Two electrons in an oblate quantum dot

Two electrons in a trap with frequencies 1, 1 and 1.5 have the relative Hamiltonian H = p² + ¼[x² + y² + 2.25z²] + λ/r on ℝ³, in oscillator units, with λ = 14. E₁ ≤ E₂ ≤ … are its triplet levels that are even in z, with angular momentum 1 about that axis.

Bounds, including ρ, are rounded outwards (lower ones down, upper ones up). Gaps come from the printed numbers.

At λ = 0, the levels 1.5(i + ½) + (j + 1), with i even and j = 1, 3, …, begin with 2.75 at (0, 1), 4.75 at (0, 3), 5.75 at (2, 1), 6.75 at (0, 5), 7.75 at (2, 3), 8.75 at (0, 7), 8.75 at (4, 1), 9.75 at (2, 5), 10.75 at (0, 9), 10.75 at (4, 3) and 11.75 at (2, 7). The tangent 14/r ≥ 21/3.23 − 7r²/3.23³ takes 0.830903 off each squared trap frequency, leaving modes 1.19126 and 0.41121. So E₁ ≥ 7.919 from 6.50155 + 0.5 × 1.19126 + 2 × 0.41121 and E₂ ≥ 8.742 from 6.50155 + 0.5 × 1.19126 + 4 × 0.41121.

Trial functions are rᵏ Y(l, m = 1) exp(−0.3r²), with θ the angle from the z axis and |l| ≤ k ≤ D. H sends rᵏ to [l(l + 1) − k(k + 1)]rᵏ⁻² + λrᵏ⁻¹ + (1.2k + 1.8)rᵏ + (−0.11 + 0.3125 cos²θ)rᵏ⁺², and between l = 1, 3 and 5, cos²θ has diagonal 1/5, 7/15, 19/39 and couplings √(8/175) and √(40/693).

Levels rise with λ, and if Eₙ₊₁ ≥ ρ, a state with mean η < ρ and variance σ² proves Eₙ ≥ η − σ²/(ρ − η). So start from E₁₁ ≥ 11.75, and raise λ while the Ritz value of E₁₀ (D = 28) stays under that.
λ | Ritz values just below η | η − σ²/(ρ − η) | from here on
2.5 | 9.64, 9.71, 10.56, 11.54 | 11.6541 − (2.7×10⁻¹³)/(11.75 − 11.6541) | E₁₀ ≥ 11.654
2.75 | 8.73, 9.73, 9.81, 10.64 | 11.6129 − (1.0×10⁻¹³)/(11.654 − 11.6129) | E₉ ≥ 11.612
5.5 | 8.92, 9.67, 10.68, 10.80 | 11.509002 − (6.871×10⁻¹⁴)/(11.612 − 11.509002) | E₈ ≥ 11.509
7.5 | 8.64, 9.63, 10.32, 11.34 | 11.4725 − (4.4×10⁻¹⁴)/(11.509 − 11.4725) | E₇ ≥ 11.472
7.75 | 7.95, 8.73, 9.72, 10.40 | 11.4203 − (5.0×10⁻¹⁵)/(11.472 − 11.4203) | E₆ ≥ 11.42
10.75 | 7.35, 9.01, 9.75, 10.72 | 11.3519 − (6.7×10⁻¹⁶)/(11.42 − 11.3519) | E₅ ≥ 11.351
12.5 | 7.94, 9.59, 10.32 | 11.2849 − (3.2×10⁻¹⁵)/(11.351 − 11.2849) | E₄ ≥ 11.284

At λ = 14, take ρ = 11.284. On the lowest three Ritz vectors, each negative eigenvalue μ of H − ρ against (H − ρ)² gives one of Lehmann's lower bounds ρ + 1/μ, from E₃ down. E₁'s gap is relative to its Coulomb shift 5.69.
D | functions | E₃ | E₂ | E₁ | σ² for E₁ | gap | time
4 | 6 | [8.97, 11.22] | [8.18, 10.71] | [−21.87, 8.51] | 0.39 | 534% | 8 ms
6 | 12 | [10.30, 10.85] | [9.60, 10.16] | [8.426, 8.442] | 0.029 | 0.28% | 9 ms
8 | 20 | [10.731, 10.794] | [10.045, 10.085] | [8.43712, 8.43762] | 0.0014 | 0.0088% | 10 ms
12 | 42 | [10.78984, 10.78998] | [10.078056, 10.078157] | [8.43746531, 8.43746589] | 1.6×10⁻⁶ | 1.0×10⁻⁵% | 20 ms
16 | 72 | [10.78996891, 10.78996904] | [10.07814530, 10.07814544] | [8.437465756, 8.437465757] | 1.2×10⁻⁹ | 1.8×10⁻⁸% | 40 ms
For E₁ alone, ρ = 8.742 would have served too. E₁'s trial state has weights 0.8789, 0.1130, 0.0077, 0.0003 in l = 1, 3, 5, 7, and under 0.0001 in each other l.